Sturmian bounds for H₈⁷⁺ as a piece of the face-centred cubic lattice

Nuclei 1–8, each of charge 1, are fixed at (0,1,1), (0,2,0), (0,2,2), (1,0,1), (1,1,0), (1,1,2), (2,1,1) and (2,2,2), in units of 1.5/√2. An electron in ℝ³, at distances r₁, …, r₈ from them, has H = −½Δ − 1/r₁ − … − 1/r₈ in atomic units. We enclose its ground energy E.

Bounds are rounded outwards (lower ones down, upper ones up), and the ratios Mv/v up for E's lower bound and down for its upper one. Gaps and percentages of −E come from the printed bounds.

The point group Cs makes the sites within {1,6}, {2,8} and {5,7} equivalent. The table gives the distances Rᵢⱼ, the potential of the other charges Zⱼ, and ⟨H⟩ (rounded up) in each nucleus's own 1s orbital. Distances, overlaps and matrices are shown rounded, but used unrounded.
site | to 1 | to 2 | to 3 | to 4 | to 5 | to 6 | to 7 | to 8 | Σ Zⱼ/Rᵢⱼ | 1s energy
1 | 0 | 1.5 | 1.5 | 1.5 | 1.5 | 1.5 | 2.12 | 2.60 | 4.19 | −4.24
2 | 1.5 | 0 | 2.12 | 2.60 | 1.5 | 2.60 | 2.60 | 3 | 3.29 | −3.57
3 | 1.5 | 2.12 | 0 | 2.60 | 2.60 | 1.5 | 2.60 | 2.12 | 3.43 | −3.69
4 | 1.5 | 2.60 | 2.60 | 0 | 1.5 | 1.5 | 1.5 | 2.60 | 3.82 | −3.96
5 | 1.5 | 1.5 | 2.60 | 1.5 | 0 | 2.12 | 1.5 | 2.60 | 3.91 | −4.03
Site 1 gives E ≤ −4.24, and merging all 8 units of charge gives E ≥ −32.

In the inner product of −½Δ + k²/2, k/rᵢ = Σₙ Pᵢₙ/n, where Pᵢₙ projects on the n² Sturmians of shell n about site i (hydrogen orbitals, all with exponent k). So H ≥ −k²/2 exactly when K = Σ ZᵢPᵢₙ/n is at most k (Birman–Schwinger). Past shell N, replacing 1/n by 1/(N+1) raises K and gives a lower bound on E, while replacing it by 0 gives an upper bound. As Σₙ Pᵢₙ = 1, either leaves a finite matrix.

For N = 1, K ≤ 4 + ½Σ ZᵢPᵢ₁, and that sum's nonzero eigenvalues are those of Mᵢⱼ = S(Rᵢⱼ)Zⱼ, with the overlap S(R) = (1+kR)e^(−kR). For a positive v, the top one lies between the least and greatest (Mv)ᵢ/vᵢ (Collatz–Wielandt). At k = 4.6, S(1.5) = 0.0080, S(2.12) = 0.00062 and the rest are under 0.0005. With v = 1 the greatest ratio is 1.041. So K ≤ 4 + 1.041/2 ≤ 4.6, and E ≥ −10.58.
For the upper bound, K ≥ Σ ZᵢPᵢ₁. At k = 1.92, S(1.5) = 0.218, S(2.12) = 0.086, S(2.60) = 0.041 and S(3) = 0.021. Here are M, with its columns summed over equivalent sites, and a v:
M | 1,6 | 2,8 | 3 | 4 | 5,7 | v | Mv/v
1 | 1.218 | 0.259 | 0.218 | 0.218 | 0.304 | 3 | 2.057
2 | 0.259 | 1.021 | 0.086 | 0.041 | 0.259 | 2 | 1.944
3 | 0.436 | 0.173 | 1 | 0.041 | 0.082 | 2 | 2.009
4 | 0.436 | 0.082 | 0.041 | 1 | 0.436 | 3 | 1.952
5 | 0.304 | 0.259 | 0.041 | 0.218 | 1.218 | 3 | 1.939
So K reaches 1.939 ≥ 1.92, and E ≤ −1.8432.

More shells, with k tuned, give these bounds in interval arithmetic. Only functions invariant under Cs are needed, as the ground state is positive.
N | functions | tail 8/(N+1) | lower | upper | gap/(−E) | time
1 | 5 | 4 | −10.3 | −1.9 | 166% | 20 ms
2 | 23 | 8/3 | −6.09 | −3.14 | 58% | 20 ms
3 | 62 | 2 | −5.27 | −4.19 | 21% | 20 ms
4 | 130 | 8/5 | −5.13 | −4.79 | 6.7% | 40 ms
6 | 385 | 8/7 | −5.085 | −5.050 | 0.69% | 0.1 s
8 | 852 | 8/9 | −5.078 | −5.063 | 0.30% | 0.7 s
10 | 1595 | 8/11 | −5.0751 | −5.0674 | 0.15% | 2.7 s
From N = 6 to 10 the gap falls like N^−3.0. The upper bound passes site 1's −4.24 by N = 4. An uncertified Ritz calculation in 380 Gaussians gives −5.0724.

A cut only misprices the weight beyond it. Here, uncertified, are the N = 10 trial state's weights ⟨Pᵢₙ⟩ in percent, the Gaussians' ⟨1/rᵢ⟩ = −∂E/∂Zᵢ, and the same derivative of the N = 2 lower bound.
site | n=1 | 2 | 3 | 4 | 5 | 6 | n>6 | ⟨1/rᵢ⟩ | at N=2
1 | 18.6 | 34.0 | 31.5 | 12.8 | 1.8 | 0.5 | 0.8 | 0.941 | 1.40
2 | 2.2 | 9.9 | 25.7 | 33.4 | 20.5 | 5.7 | 2.6 | 0.554 | 1.04
3 | 3.5 | 13.6 | 30.3 | 32.5 | 15.1 | 3.0 | 2.0 | 0.607 | 1.06
4 | 11.2 | 29.1 | 37.5 | 18.3 | 2.4 | 0.6 | 0.9 | 0.821 | 1.34
5 | 10.7 | 26.5 | 35.1 | 21.0 | 4.6 | 0.9 | 1.2 | 0.795 | 1.28
So ⟨−½Δ⟩ ≈ −5.072 + 2×0.941 + 2×0.554 + 0.607 + 0.821 + 2×0.795 ≈ 0.94. Cutting only some sites from 8 shells to 2 drops the lower bound from −5.078 to −5.386 for {2,8} (6.1% of −E), −5.213 for {5,7} (2.7%), −5.203 for {3} (2.5%), −5.153 for {1,6} (1.5%) and −5.126 for {4} (0.95%).

Taking one nucleus away, with the others fixed, releases its repulsion less the rise in E:
removed | N | new E | repulsion lost | net energy released
1 | 7 | [−4.290, −4.268] | [4.1896, 4.1897] | [3.382, 3.413]
2 | 9 | [−4.5619, −4.5528] | [3.2927, 3.2928] | [2.770, 2.788]
3 | 11 | [−4.5185, −4.5132] | [3.4308, 3.4309] | [2.868, 2.882]
4 | 9 | [−4.3553, −4.3457] | [3.8213, 3.8214] | [3.091, 3.110]
5 | 7 | [−4.391, −4.370] | [3.9078, 3.9079] | [3.202, 3.232]
Losing nucleus 1 provably releases most among these.